Stability against breakup of charges (−2, −2, +3, +3) of masses (3, 3, 1, 1) in a plane

Four point charges move in a continuous plane, with H = Σ pᵢ²/2mᵢ + Σᵢ<ⱼ qᵢqⱼ/rᵢⱼ and ħ = 1. Particles 1 to 4 have charges −2, −2, +3, +3 and masses 3, 3, 1, 1. E is the bottom of the spectrum, at zero total momentum, with identical particles symmetric in space. Labels such as 13 name groups of particles. Is there a bound state, and by how much?

All bounds are rounded outwards (lower ones down, upper ones up), with T and the required −V rounded up. Percentages come from the printed numbers and, except the first trial function's, are rounded down.

By the HVZ theorem the continuum starts at the lowest breakup into two fragments. A trial energy proves binding only against lower bounds on those. A fragment with no attraction counts as 0, and a pair with attraction −g/r and ν = 1/mᵢ + 1/mⱼ has −2g²/ν. Triples are bounded below by a verified local energy (Barta) or by their pairs. Upper bounds come from Gaussians or from their own breakups. Rounded outwards:
13, 14, 23, 24: g = 6, ν = 4/3, energy −54
123, 124: [−76.751, −76.217], at least 41% below its pair 13
134, 234: [−54.104, −54.000], not shown to be below its pair 13

The breakups, up to symmetry, are:
fragments | their charges | energy
13 + 24 | +1, +1 | −108
123 + 4 | −1, +3 | [−76.751, −76.217]
134 + 2 | +4, −2 | [−54.104, −54.000]
12 + 34 | −4, +6 | 0
The lowest is 13 + 24.

A first trial function is exp(−Σ aᵢⱼrᵢⱼ²), with a₁₃ = a₁₄ = a₂₃ = a₂₄ = 12 and the rest zero. Its kinetic energy is Σaν ≈ (4 × 12 × 4/3) ≈ 64.0. Each ⟨1/r⟩ is √(2π/Ω), where Ω is the pair's resistance in a network of conductances aᵢⱼ: Ω₁₂ = 0.08333, Ω₁₃ = Ω₁₄ = Ω₂₃ = Ω₂₄ = 0.06250, Ω₃₄ = 0.08333. The potential energy is 4 × 8.683 − 24 × 10.03 + 9 × 8.683 ≈ −127.8. The total, about −63.8, is 41% short of −108.000.

Sums of such Gaussians, symmetrized and with every aᵢⱼ locally optimized as a random search adds terms, under a growing cap on their widths, give in ball arithmetic the upper bounds U. Margins are relative, and rounded down.
Gaussians | U | margin below −108.000 | seconds
1 | −93.3 | −13.7% | 0.04
3 | −107.5 | −0.463% | 0.1
8 | −113.8 | 5.37% | 0.4
20 | −115.024 | 6.50% | 1.5
60 | −115.214 | 6.67% | 4.3
200 | −115.225 | 6.68% | 18

U first passes −108.000 with eight Gaussians. The system is bound, by at least 7.22. A separate splitting of H into triples gives E ≥ −142.27, so the binding energy is at most 34.3.

In the last trial state (⟨1/r⟩ is rounded so as to raise the energy, and ⟨r⟩ is uncertified):
pairs | qᵢqⱼ | ⟨1/r⟩ | ⟨r⟩ | ⟨r⟩ of the pair alone
12 | +4 | 9.0082 | 0.171 | –
13, 14, 23, 24 | −6 | 13.687 | 0.153 | 0.111
34 | +9 | 6.8911 | 0.220 | –
Its potential energy is thus V ≤ −230.43, and its kinetic energy is found to be T ≤ 48.332/m₁ + 48.332/m₂ + 41.503/m₃ + 41.503/m₄. For other masses the same state, best dilated, gives E ≤ −V²/(4T). That proves binding if it's below each breakup whose fragments don't have opposite charges, since a 1/r tail binds any that do. For example:
change | T | E ≤ | those breakups ≥ | verdict
m₁ × 0.8 | 119.26 | −111.30 | −104.83 (13 + 24) | bound
m₁ × 1.25 | 112.01 | −118.51 | −110.85 (13 + 24) | bound
m₃ × 0.8 | 125.61 | −105.68 | −99.48 (13 + 24) | bound
m₃ × 1.25 | 106.93 | −124.14 | −117.53 (13 + 24) | bound
m₁ and m₂ × 0.8 | 123.29 | −107.66 | −101.65 (13 + 24) | bound
m₁ and m₂ × 1.25 | 108.79 | −122.01 | −113.69 (13 + 24) | bound
m₃ and m₄ × 0.8 | 135.98 | −97.62 | −90.95 (13 + 24) | bound
m₃ and m₄ × 1.25 | 98.627 | −134.59 | −127.06 (13 + 24) | bound
At the original masses it's enough that −V ≥ 223.12 > √(4 × 115.23 × 108.000). The repulsions add up to at most 98.06 and can only raise thresholds, so they could all be 7.4% stronger.